Moment hierarchy for a compass–Heisenberg-type model on the Shastry–Sutherland lattice, K = (−1, −1, −1), J = −0.1

Spins 1/2 with Pauli matrices σ = (X, Y, Z) sit on the infinite Shastry–Sutherland lattice (a square lattice with orthogonal diagonal dimers, equivalent to the tiling 3².4.3.4). Its 2D cell has four sites (A1 to A4), and A2(−1,0) is A2 shifted by (−1,0) cells. Each cell's ten bonds form three symmetry classes:
class 1, K₁ = −1: x-bonds A1–A2, A1–A2(−1,0); z-bonds A3–A4, A3–A4(−1,0) (making chains)
class 2, K₂ = −1: y-bonds A1–A3, A1–A3(0,1), A2–A4, A2–A4(0,1) (making chains)
class 3, K₃ = −1: y-bonds A1–A4(−1,1), A2–A3 (making dimers)
H = Σ K σᵞᵢσᵞⱼ + J Σ σᵢ·σⱼ counts each bond once, with J = −0.1. Here γ is the bond's own axis. Bound the ground-state energy per site, e.

Bounds and proved ranges are rounded outwards (lower ends down, upper ends up). Gaps and percentages come from the printed numbers.

Let k₁, k₂, k₃ be the means of ⟨σᵞσᵞ⟩ over each class and c₁, c₂, c₃ those of ⟨σ·σ⟩ over each class. Then e = −k₁ − k₂ − 0.5 k₃ − 0.1 c₁ − 0.1 c₂ − 0.05 c₃. A symmetry that permutes the bonds' axes permutes X, Y and Z with them, by a rotation that includes time reversal if the permutation is odd. One bond is diagonal in Bell states, with levels 1.3, 0.9, −1.1, −1.1. Term by term, e ≥ −(5/2) × 1.1 = −2.7500.

Any state bounds e from above. These repeat a unit along the given cell vectors, perhaps with commuting or disjoint gates on top, so that interval arithmetic can evaluate them on the infinite lattice.
optimized unit | repeated by | e ≤
four unentangled spins | (1,0) (0,1) | −1.75 + 10⁻⁶
four spins with 10 commuting gates exp(−iθSᶻSᶻ), one a bond, in local axes | (1,0) (0,1) | −1.8227
one 16-site cluster | (2,0) (0,2) | −1.8063
one 16-site cluster joined by three 4-site gates | (2,0) (0,2) | −1.8246

The matrix ⟨P†Q⟩ over any list of operators is positive semidefinite in every state. A ground state averaged over symmetries keeps its energy, so entries can be equated under translations and 4 point operations, and many vanish or coincide by spin symmetries and time reversal. Optimizing over the remaining entries, or moments, is a semidefinite program, whose dual certificate is verified in interval arithmetic. The list is centred on A1, with 1 included, and reach is the sum of an operator's sites' distances from the centre, in bonds. For example, with A1, A2, A3, A4(−1,1) as sites 0 to 3, the matrix's real part includes
P \ Q | X₀ | X₁ | X₂ | iZ₀Y₂ | iZ₀Y₃
X₀ | 1 | k₁ | ⟨X₀X₂⟩ | k₂ | k₃
X₁ | k₁ | 1 | ⟨X₁X₂⟩ | 0 | 0
X₂ | ⟨X₀X₂⟩ | ⟨X₁X₂⟩ | 1 | −⟨Z₀Z₂⟩ | 0
iZ₀Y₂ | k₂ | 0 | −⟨Z₀Z₂⟩ | 1 | ⟨Y₂Y₃⟩
iZ₀Y₃ | k₃ | 0 | 0 | ⟨Y₂Y₃⟩ | 1

rung | operators added (how many) | moments | e ≥ | relative gap to −1.8246 | seconds
1 | X, Y, Z to reach 1 (18); H's own bond strings to reach 1 (15) | 26 | −1.9058 | 4.5% | <0.1
2 | X, Y, Z to reach 3 (99); H's own bond strings to reach 4 (93) | 1174 | −1.9057 | 4.4% | 1
3 | other Pauli strings on bonds to reach 2 (48) | 1285 | −1.8493 | 1.4% | 2
4 | X, Y, Z to reach 8 (579); H's own bond strings to reach 6 (198); other Pauli strings on bonds to reach 6 (396) | 6907 | −1.8434 | 1.0% | 140

Starting from rung 3's −1.8493, each group of operators is either dropped or extended by one shell, and the extensions' gains were used to choose rung 4:
operators | e ≥ if dropped | next reach (how many) | moments | e ≥ if extended
X, Y, Z | −1.9057 | 4 (162) | 1415 | −1.8461
H's own bond strings | −1.8493 | 5 (162) | 2260 | −1.8493
other Pauli strings on bonds | −1.9057 | 3 (132) | 2037 | −1.8463
Of the extensions that were run, that of X, Y, Z gains most, 0.0032 or 13% of that rung's gap.

Rung 4 raises the −2.7500 found by hand to −1.8434, with a separate certificate that isn't printed. So −1.8434 ≤ e ≤ −1.8246, which is 0.0746 to 0.0934 below the unentangled state's −1.75. Diagonalizing 16 sites with periods (2,0) (0,2) gives an uncertified −1.8291. Minimizing and maximizing a mean under rung 3 and e ≤ −1.8246 bounds it too.
symmetry-averaged mean | rung 4, uncertified | best trial state | proved range
k₁ | 0.199 | 0.151 | 0.102 to 0.348
k₂ | 0.937 | 0.955 | 0.832 to 0.984
k₃ | 0.937 | 0.955 | not run
c₁ | 0.982 | 0.981 | not run
c₂ | 0.939 | 0.955 | not run
c₃ | 0.942 | 0.956 | 0.805 to 0.992

At other values of J, rung 3 and a state with commuting gates, its repeating unit and angles chosen afresh for each row, give these bounds, beside some of the rung's uncertified means:
J | e ≥ | e ≤ | relative gap | c₁ | c₂ | c₃
−0.7 | −3.3100 | −3.2931 | 0.51% | 0.99 | 0.98 | 0.98
−0.5 | −2.8188 | −2.7998 | 0.68% | 0.99 | 0.97 | 0.97
−0.3 | −2.3309 | −2.3091 | 0.94% | 0.99 | 0.96 | 0.96
0.1 | −1.3819 | −1.3444 | 2.8% | 0.97 | 0.87 | 0.86
0.3 | −1.0089 | −0.9277 | 8.8% | 0.82 | 0.16 | −0.003
0.7 | −1.1570 | −1.0111 | 14% | −0.48 | −0.99 | −0.67